Casimir bounds for spins 1/2 on a polyhedron of 10 triangles and 9 quadrilaterals

All 16 sites have spin s = 1/2. H = Σ J Sᵢ·Sⱼ over 33 bonds:
J = 1 on the path 1–2–…–16, 1–9, 1–14, 2–8, 2–15, 3–8, 3–15, 4–16, 5–7, 5–8, 6–12, 6–16, 7–11, 8–10, 9–13, 10–13, 12–14, 12–16, 14–16
Bound E₀, the lowest of its 65,536 energies, by splitting H into solvable pieces.

Bounds are rounded outwards (lower ones down, upper ones up). Gaps, the slack and its shares come from the printed numbers.

If H is a sum of pieces, E₀ is at least the sum of their lowest eigenvalues. S(A) sums the spins on the sites A, so S(A)² = Σ s(s+1) + 2Σ Sᵢ·Sⱼ. Two such spins of sizes a and b, coupled to c (written a ⊗ b → c), have S(A)·S(B) = [c(c+1) − a(a+1) − b(b+1)]/2. Images are under the 6 symmetries generated by (1 4)(2 3)(5 9)(6 13)(7 10)(14 16) and (1 4 11)(2 5 10)(3 7 9)(6 13 15)(12 14 16).

Minimizing each bond, E₀ ≥ −33×(1/2)×(1/2 + 1) = −24.75. That would need S₈·S(2,3,5,7,9,10) = −6×0.75 = −4.5, below its minimum −2.

A star is a site with some of its neighbours. A linear program shares the couplings among stars:
  0.5 S₈·S(2,3,5,7,9,10) ≥ −0.5×(1/2)×(3 + 1) = −1
  0.5 S₁₂·S(6,11,13,14,16) ≥ −0.5×(1/2)×(5/2 + 1) = −0.875; likewise S₁₄·S(1,12,13,15,16) and S₁₆·S(4,6,12,14,15)
  0.5 S₂·S(1,3,8,15) ≥ −0.5×(1/2)×(2 + 1) = −0.75 [6 images]
  0.5 S₆·S(5,7,12,16) ≥ −0.5×(1/2)×(2 + 1) = −0.75; likewise S₁₃·S(9,10,12,14) and S₁₅·S(2,3,14,16)
  0.5 S₁·S(2,9,14) ≥ −0.5×(1/2)×(3/2 + 1) = −0.625; likewise S₄·S(3,5,16) and S₁₁·S(7,10,12)
Pairs in several pieces get their full J: 2×0.5 = 1 on 1–2, 1–14, 2–3, 2–8, 2–15, 6–12, 12–14 (and pairs equivalent by symmetry). So E₀ ≥ −1 − 3×0.875 − 6×0.75 − 3×0.75 − 3×0.625 = −12.25. No weights do better: ⟨Sᵢ·Sⱼ⟩ = −0.5 on 1–2, 6–12; −0.25 on 1–14, 2–15, 12–14; −5/12 on 2–3; −1/3 on 2–8 (and images) obeys all such inequalities at this energy. But it makes S(6,12,16)² = 2.25 + 2×(−2×0.5 − 0.25) = −0.25, below its minimum 0.75.

Adding triangles:
  S₈·S(2,3,5,7,9,10) ≥ −(1/2)×(3 + 1) = −2
  S₁·S(2,9,14) ≥ −(1/2)×(3/2 + 1) = −1.25; likewise S₄·S(3,5,16) and S₁₁·S(7,10,12)
  0.5 S(2,3,15)² ≥ 0.5×(1/2)×(3/2) = 0.375; likewise S(5,6,7)² and S(9,10,13)²
  0.5 S(6,12,16)² ≥ 0.5×(1/2)×(3/2) = 0.375; likewise S(12,13,14)² and S(14,15,16)²
Subtract the squares' s(s+1) terms, 9×0.75 = 6.75. So E₀ ≥ −2 − 3×1.25 + 3×0.375 + 3×0.375 − 6.75 = −10.25. Bicliques such as S(1,8)·S(2,9) gain nothing.

Any state's mean energy bounds E₀ from above. A collinear state with 2, 3, 5, 7, 9, 10, 12, 14, 16 down frustrates 2–3, 5–7, 9–10, 12–14, 12–16, 14–16 and gives −27×0.25 + 6×0.25 = −5.25. In a coupled state Sᵢ acts as gᵢS(A) (projection theorem), with g = 1 at first. Joining A to B adds the energy K times the product S(A)·S(B), where K = Σ J gᵢgⱼ over the bonds between them:
  Align S(2,9,14) to 3/2: g = 1/3.
  Align S(3,5,16) to 3/2: g = 1/3.
  Align S(7,10,12) to 3/2: g = 1/3.
  Align S(8,13,15) to 3/2: g = 1/3.
  S(7,10,12) with S₁₁, 3/2 ⊗ 1/2 → 1: product (2 − 3.75 − 0.75)/2 = −1.25, K = 3×1×(1/3) = 1, energy −1.25; g scales by (3.75 − 1.25)/2 = 5/4 and −1/4.
  S₁ with S(2,9,14), 1/2 ⊗ 3/2 → 1: product (2 − 0.75 − 3.75)/2 = −1.25, K = 3×1×(1/3) = 1, energy −1.25; g scales by (0.75 − 1.25)/2 = −1/4 and 5/4.
  S(3,5,16) with S₄, 3/2 ⊗ 1/2 → 1: product (2 − 3.75 − 0.75)/2 = −1.25, K = 3×1×(1/3) = 1, energy −1.25; g scales by (3.75 − 1.25)/2 = 5/4 and −1/4.
  S(3,4,5,16) with S(7,10,11,12), 1 ⊗ 1 → 2: product (6 − 2 − 2)/2 = 1, K = 2×1×(5/12)×(5/12) = 25/72, energy 25/72; g scales by 1/2 and 1/2.
  S(3,4,5,7,10,11,12,16) with S₆, 2 ⊗ 1/2 → 3/2: product (3.75 − 6 − 0.75)/2 = −1.5, K = 4×1×(5/24) = 5/6, energy −1.25; g scales by (6 − 1.5)/3.75 = 6/5 and −1/5.
  S(1,2,9,14) with S(3…7,10,11,12,16), 1 ⊗ 3/2 → 5/2: product (8.75 − 2 − 3.75)/2 = 1.5, K = 4×1×(1/4)×(5/12) = 5/12, energy 0.625; g scales by (2 + 1.5)/8.75 = 2/5 and 3/5.
  S(1…7,9,10,11,12,14,16) with S(8,13,15), 5/2 ⊗ 3/2 → 1: product (2 − 8.75 − 3.75)/2 = −5.25, K = 6×1×(1/6)×(1/3) + 8×1×(3/20)×(1/3) = 11/15, energy −3.85.
So E₀ ≤ −4×1.25 + 25/72 + 0.625 − 3.85 = −709/90, with S = 1.

method | certified E₀ | relative gap to −8.6369
33 bonds | ≥ −24.7500 | 187%
+ 246 stars | ≥ −12.2500 | 42%
+ 10 triangles | ≥ −10.2500 | 19%
+ 15 bicliques | ≥ −10.2500 | 19%
+ mixtures of S(A)², S(B)², S(A)·S(B) on pairs, ≤ 6 connected sites, stars or bicliques (0.3 s) | ≥ −10.0737 | 17%
SDP, ⟨O†O⟩ ≥ 0 for O linear in the spins (26 moments, <0.1 s) | ≥ −16.2546 | 88%
SDP, O quadratic (978 moments, 1 s) | ≥ −9.0931 | 5.3%
collinear | ≤ −5.2500 | 39%
coupled | ≤ −7.8777 | 8.8%
matrix-product state (80 multiplets kept, S = 1, 2 s) | ≤ −8.6369 | 0

Uncertified ⟨Sᵢ·Sⱼ⟩, averaged over images, in the matrix-product state (coupled state in brackets): −0.385 (−0.417) on 1–2, −0.442 (−0.417) on 1–14, 0.173 (0.162) on 2–3, −0.295 (−0.272) on 2–8, −0.356 (−0.289) on 2–15, −0.307 (−0.289) on 6–12, 0.074 (0.162) on 12–14. The last split's slack, −8.6369 + 10.25 = 1.6131, divides among its pieces by how far their means in that state (from unrounded correlations) exceed their minima:
piece | mean | minimum | share with images
0.5 S(2,3,15)² | 0.586 | 0.375 | 39%
0.5 S(6,12,16)² | 0.586 | 0.375 | 39%
S₈·S(2,3,5,7,9,10) | −1.77 | −2 | 14%
S₁·S(2,9,14) | −1.212 | −1.25 | 7%
Rounding makes the shares total 99%.